Building the Kantorovich potential of three electrons on 11 sites of a honeycomb lattice

A finite lattice model has three electrons, at most two per site. Along two unit vectors at 60°, the sites are A (2,0), B (3,0), C (1,1), D (4,1), E (1,2), F (2,2), G (4,2), H (0,3), J (2,3), K (3,3), L (0,4):

   A B
  C     D
   E F   G
  H   J K
   L

The screened pair energy 100 exp(−r/2)/r is rounded to w = 61, 24, 18, 10, 7, 5, 5 at squared distances r² = 1, 3, 4, 7, 9, 12, 13. A pair on one site has w = 90. The mean occupations are ρ = A 0.25, B 0.1, C 0.3, D 0.2, E 0.25, F 0.3, G 0.25, H 0.45, J 0.35, K 0.35, L 0.2. A plan is a mixture of configurations (lists of occupied sites) with these means, and V is the least mean repulsion of any plan. No quantum state with these occupations has less.

The pair energies are
   A  B  C  D  E  F  G  H  J  K  L
A 90 61 61 10 24 18  5 10  7  5  5
B    90 24 24 18 24 10  7 10  7  5
C       90  7 61 24  5 24 10  5 10
D          90 10 24 61  5 18 24  5
E             90 61  7 61 24 10 24
F                90 18 24 61 24 18
G                   90  5 24 61  5
H                      90 18  7 61
J                         90 61 24
K                            90 10
L                               90

Given any potential u on the sites, call a configuration's repulsion minus its sum of u its net energy. If c is the lowest of the 275 net energies, averaging gives V ≥ c + Σ u_i ρ_i. Start from the Fermi–Amaldi potential, 2/3 of Σ_j w_ij ρ_j, rounded: u = A 48, B 40, C 59, D 45, E 77, F 73, G 52, H 64, J 70, K 61, L 51. The lowest is AHK, with c = 22 − 48 − 64 − 61 = −151, so V ≥ −151 + 181.7 = 30.7.

If every lowest configuration has at most k electrons in a set S, but ρ(S) > k, raising u on S by δ gains δ(ρ(S) − k), until a fuller configuration ties. Each step scans many sets for an S with a large gain. It lists the configurations that are lowest, then one that ties with them soonest and its present net energy.
1. S = BDFJL has ρ = 1.15 but gets none from AHK. AHJ has 1 there, at 35 − 48 − 64 − 70 = −147, so δ = 4. Now u = (48, 44, 59, 49, 77, 77, 52, 64, 74, 61, 55), c = −151, V ≥ 35.3.
2. S = ABCDEFG has ρ = 1.65 but gets 1 from AHJ, AHK. DEJ has 2 there, at 52 − 49 − 77 − 74 = −148, so δ = 3. Now u = (51, 47, 62, 52, 80, 80, 55, 64, 74, 61, 55), c = −154, V ≥ 37.25.
3. S = BCF has ρ = 0.7 but gets none from AHJ, AHK, DEJ, EGJ, EGL. BEK has 1 there, at 35 − 47 − 80 − 61 = −153, so δ = 1. Now u = (51, 48, 63, 52, 80, 81, 55, 64, 74, 61, 55), c = −154, V ≥ 37.95.
4. S = F has ρ = 0.3 but gets none from AHJ, AHK, BEK, CDJ, CKL, DEJ, EGJ, EGL. FGH has 1 there, at 47 − 81 − 55 − 64 = −153, so δ = 1. Now u = (51, 48, 63, 52, 80, 82, 55, 64, 74, 61, 55), c = −154, V ≥ 38.25.
5. S = ABCDEFHL has ρ = 2.05 but gets at most 2 from AHJ, AHK, BEK, CDJ, CKL, DEJ, EGJ, EGL, FGH. CDL has 3 there, at 22 − 63 − 52 − 55 = −148, so δ = 6. Now u = (57, 54, 69, 58, 86, 88, 55, 70, 74, 61, 61), c = −166, V ≥ 38.55.
6. S = ACEFGJK has ρ = 2.05 but gets at most 2 from AHJ, AHK, BEK, CDJ, CDL, CFL, CKL, DEJ, DEL, EGL, FGH. AEK has 3 there, at 39 − 57 − 86 − 61 = −165, so δ = 1. Now u = (58, 54, 70, 58, 87, 89, 56, 70, 75, 62, 61), c = −168, V ≥ 38.6.

The lowest configurations can now be mixed into ρ, and such a plan attains the bound:
probability | configuration | repulsion | sum of u
0.25 | FGH | 18 + 24 + 5 = 47 | 215
0.15 | AHJ | 10 + 7 + 18 = 35 | 203
0.15 | CKL | 5 + 10 + 10 = 25 | 193
0.1 | BEK | 18 + 7 + 10 = 35 | 203
0.1 | CDJ | 7 + 10 + 18 = 35 | 203
0.1 | DEJ | 10 + 18 + 24 = 52 | 220
0.05 | AEK | 24 + 5 + 10 = 39 | 207
0.05 | AHK | 10 + 5 + 7 = 22 | 190
0.05 | CFL | 24 + 10 + 18 = 52 | 220
Hence V = 0.25·47 + 0.15·35 + 0.15·25 + 0.1·35 + 0.1·35 + 0.1·52 + 0.05·39 + 0.05·22 + 0.05·52 = 38.6, which is 97.64 below the mean field, ½Σ_ij w_ij ρ_i ρ_j ≈ 136.24. Relative to that 97.64, the gap was 8.1% initially, 3.4% after step 1, 0.67% after step 3 and 0.051% after step 5.